Magnetization curves of an Ising model on the edge-decorated honeycomb lattice, with J₁, J₂ and J₃

The infinite edge-decorated honeycomb lattice has sites (2,0), (0,2) of type A and (3,0), (1,1), (0,3) of type B, repeated with periods (2,2) and (−2,4), with metric R² = x² + xy + y². Each site has a spin σ = ±1, and H = Σ J σᵢσⱼ, counting each pair once, with couplings labelled by symmetry class.

class | R² | example | pairs per site
1 | 1 | (2,0) to (1,1), A–B | 6/5
2 | 3 | (3,0) to (1,1), B–B | 6/5
3 | 4 | (2,0) to (0,2), A–A | 3/5

Bound the least energy per site E₀ at each magnetization M from 0 to 1, for (J₁, J₂, J₃) = (6, 3, −2), (5, −3, 2) and (3, 2, 1).

With spatial averages M = ⟨σ⟩ and C = ⟨σᵢσⱼ⟩, the energy per site is E = (6/5)J₁C₁ + (6/5)J₂C₂ + (3/5)J₃C₃. An inequality that holds in every state of a small cluster can be averaged over all the cluster's symmetry images. That makes it a linear constraint on these moments in any configuration, periodic or not. Below, a, b, c, … are the values on a cluster's sites, in order, and brackets give the classes of their pairs. Coexisting domains of two structures attain the chord between their points (M, E). Kanamori's method proves a chord to be E₀ by writing E minus the chord as a sum of nonnegative terms. Overall M = (2M_A + 3M_B)/5.

For (6, 3, −2), E = (36/5)C₁ + (18/5)C₂ − (6/5)C₃. A search of periodic cells suggests these structures, with moments (M_A, M_B, C₁, C₂, C₃):
I: σ = +1 on type A and σ = −1 on type B; (1, −1, −1, 1, 1); M = −1/5, E = −24/5
II: σ = −1 on type A and σ = +1 on type B; (−1, 1, −1, 1, 1); M = 1/5, E = −24/5
III: σ = −1 only where 2x + y ≡ 0 mod 6 (5-site cell); (1, 1/3, 1/3, −1/3, 1); M = 3/5, E = 0
IV: σ = +1 everywhere; (1, 1, 1, 1, 1); M = 1, E = 48/5

On the triangle a (2,0), b (3,0), c (1,1) [types ABB; ab, ac in class 1; bc in 2], ⟨(a+b+c)²⟩ = 3 + 4C₁ + 2C₂ ≥ 1, as the sum is odd, so L₁ = 1 + 2C₁ + C₂ ≥ 0.
Chord I–II is exact, as E + 24/5 = (18/5)L₁ + (6/5)(1 − C₃) ≥ 0.
On (2,0), (1,1) [types AB; in class 1], L₂ = ⟨(1−a)(1−b)⟩ = 1 − M_A − M_B + C₁ ≥ 0.
On the centred triangle a (2,−1), b (2,0), c (3,0), d (1,1) [types BABB; ab, bc, bd in 1; ac, ad, cd in 2], ⟨(a+b+c+d−1)²⟩ = 5 − 2M_A − 6M_B + 6C₁ + 6C₂ ≥ 1, so L₃ = 2 − M_A − 3M_B + 3C₁ + 3C₂ ≥ 0.
Chord II–III is exact, as E − (12M − 36/5) = (18/5)L₂ + (6/5)L₃ + (6/5)(1 − C₃) ≥ 0.
On (3,0), (1,1) [types BB; in class 2], L₄ = ⟨(1−a)(1−b)⟩ = 1 − 2M_B + C₂ ≥ 0.
Chord III–IV is exact, as E − (24M − 72/5) = (36/5)L₂ + (18/5)L₄ + (12/5)(1 − M_A) + (6/5)(1 − C₃) ≥ 0.

So in a field, with energy E − hM, M = 1/5 for 0 < h < 12, M = 3/5 for 12 < h < 24 and M = 1 for h > 24. A linear program at fixed M also bounds E₀, starting from the range that the one-site moments leave each term alone (Fréchet's inequalities). The table gives its bound at the M of II and III as larger clusters are admitted, and the worst gap there, relative to the 648/125 by which II beats a random arrangement with the same M, which has E = 48/125.

M | 1/5 | 3/5 | gap
each term alone (Fréchet) | −42/5 | 0 | 69%
plus L on ≤ 3 sites | −24/5 | 0 | 0
plus L on ≤ 4 sites | −24/5 | 0 | 0

For (5, −3, 2), E = 6C₁ − (18/5)C₂ + (6/5)C₃. The candidates are:
I: M = −1/5, E = −42/5
II: M = 1/5, E = −42/5
V: σ = −1 only where x − y ≡ 2 mod 3 (5-site cell); (0, 1, 0, 1, −1); M = 3/5, E = −24/5
IV: M = 1, E = 18/5

On (2,0), (1,1), (0,2) [types ABA; ab, bc in 1; ac in 3], (a+b+c)² ≥ 1 gives L₅ = 1 + 2C₁ + C₃ ≥ 0.
Chord I–II is exact, as E + 42/5 = (6/5)L₅ + (18/5)(1 + C₁) + (18/5)(1 − C₂) ≥ 0.
Chord II–V is exact, as E − (9M − 51/5) = (18/5)L₂ + (6/5)L₅ + (9/5)(1 − M_B) + (18/5)(1 − C₂) ≥ 0.
On (2,0), (0,2) [types AA; in class 3], L₆ = ⟨(1−a)(1−b)⟩ = 1 − 2M_A + C₃ ≥ 0.
Chord V–IV is exact, as E − (21M − 87/5) = 6L₂ + (6/5)L₆ + (33/5)(1 − M_B) + (18/5)(1 − C₂) ≥ 0.
So M = 1/5 for 0 < h < 9, M = 3/5 for 9 < h < 21 and M = 1 for h > 21. At M = 1/5 the linear program's bound, with Fréchet's inequalities always kept, drops from −42/5 to −44/5 without L₅. No other single L matters there.

For (3, 2, 1), E = (18/5)C₁ + (12/5)C₂ + (3/5)C₃. The candidates are:
VI: σ = −1 only at (2,0), (4,1), (0,2), (0,3), (1,7), with periods (2,2), (6,−6) (10-site cell); (0, 0, −1/3, −1/3, −1/3); M = 0, E = −11/5
VII: σ = −1 only where 8x + y ≡ 0, 2, 6, 10, 12, 15 mod 18 (15-site cell); (1/3, −1/9, −1/3, −1/3, −1/3); M = 1/15, E = −11/5
VIII: σ = −1 only at (0,−2), (2,−1), (3,0), (−2,1), (7,1), (0,2), (1,4), (1,7), with periods (4,4), (−4,8) (20-site cell); (1/2, 0, −1/2, 0, 0); M = 1/5, E = −9/5
IX: σ = −1 only at (0,−4), (2,−2), (−1,−1), (−4,0), (3,0), (−2,1), (7,1), (0,2), (4,2), (1,4), (2,6), (4,7), with periods (−4,8), (10,4) (40-site cell); (1/4, 1/2, −1/4, 1/6, −1/2); M = 2/5, E = −4/5
X: σ = −1 only where 8x + y ≡ 2, 10, 15 mod 18 (15-site cell); (1/3, 5/9, −1/9, 1/9, −1/3); M = 7/15, E = −1/3
III: M = 3/5, E = 1
IV: M = 1, E = 33/5

On (2,−1), (3,0), (1,1) [types BBB; all pairs in class 2], (a+b+c)² ≥ 1 gives L₇ = 1 + 3C₂ ≥ 0.
Chord VI–VII is exact, as E + 11/5 = (6/5)L₁ + (3/5)L₅ + (2/5)L₇ ≥ 0.
Chord VII–VIII is exact, as E − (3M − 12/5) = (3/5)L₁ + (3/5)L₃ + (3/10)L₅ + (3/10)L₆ ≥ 0.
Chord VIII–IX is exact, as E − (5M − 14/5) = (3/5)L₂ + (4/5)L₃ + (3/10)L₅ + (3/10)L₆ ≥ 0.
On a (4,−4), b (3,−3), c (0,−2), d (1,−2), e (2,−2), f (6,−2), g (2,−1), k (5,−1), l (3,0), m (4,0), o (1,1), p (4,1), r (−2,2), s (−1,2), t (0,2), u (4,2), v (0,3), w (0,4) [types ABABAABBBABBABAABA], add these lines, whose means follow the arrows:
  −6(a + c + f + r + u + w) − 10(e + m + t) → −66M_A
  −6(g + l + o) − 9(b + d + k + p + s + v) → −72M_B
  6(be + de + km + mp + st + tv) + 4(eg + lm + ot) + 3(ab + cd + fk + pu + rs + vw) → 66C₁
  6(bd + kp + sv) + 3(bg + dg + kl + lp + os + ov) + gl + go + lo → 39C₂
  6(ae + ce + fm + mu + rt + tw) → 36C₃
  3(ad + bc + fp + ku + rv + sw) − 3(el + eo + gm + gt + lt + mo) → 0, in a further class 4, with R² = 7
  3(ac + fu + rw) − 3(af + cr + uw) → 0, in a further class 6, with R² = 12
Over 2¹⁸ states the least sum is −81, so L₈ = 27 − 22M_A − 24M_B + 22C₁ + 13C₂ + 12C₃ ≥ 0.
Chord IX–X is not proved: E − (7M − 73/20) = (9/8)L₂ + (11/20)L₃ + (21/80)L₄ + (3/20)L₆ + (3/80)L₈ ≥ 0 falls 1/20 short, at moments (1/4, 7/12, −1/6, 1/6, −1/2) for which no structure was found.
Chord X–III is exact, as E − (10M − 5) = (12/5)L₂ + (2/5)L₃ + (6/5)L₄ + (3/5)L₆ ≥ 0.
Chord III–IV is exact, as E − (14M − 37/5) = (18/5)L₂ + (12/5)L₄ + (3/5)L₆ + (4/5)(1 − M_A) ≥ 0.
So M = 1/15 for 0 < h < 3, M = 1/5 for 3 < h < 5, M = 3/5 for 10 < h < 14 and M = 1 for h > 14. This leaves out the structures next to an unproved chord. At M = 1/15 the linear program's bound drops from −11/5 to −37/15 without L₁ and −37/15 without L₅. No other single L matters there.

The searches whose results were kept took 1 s.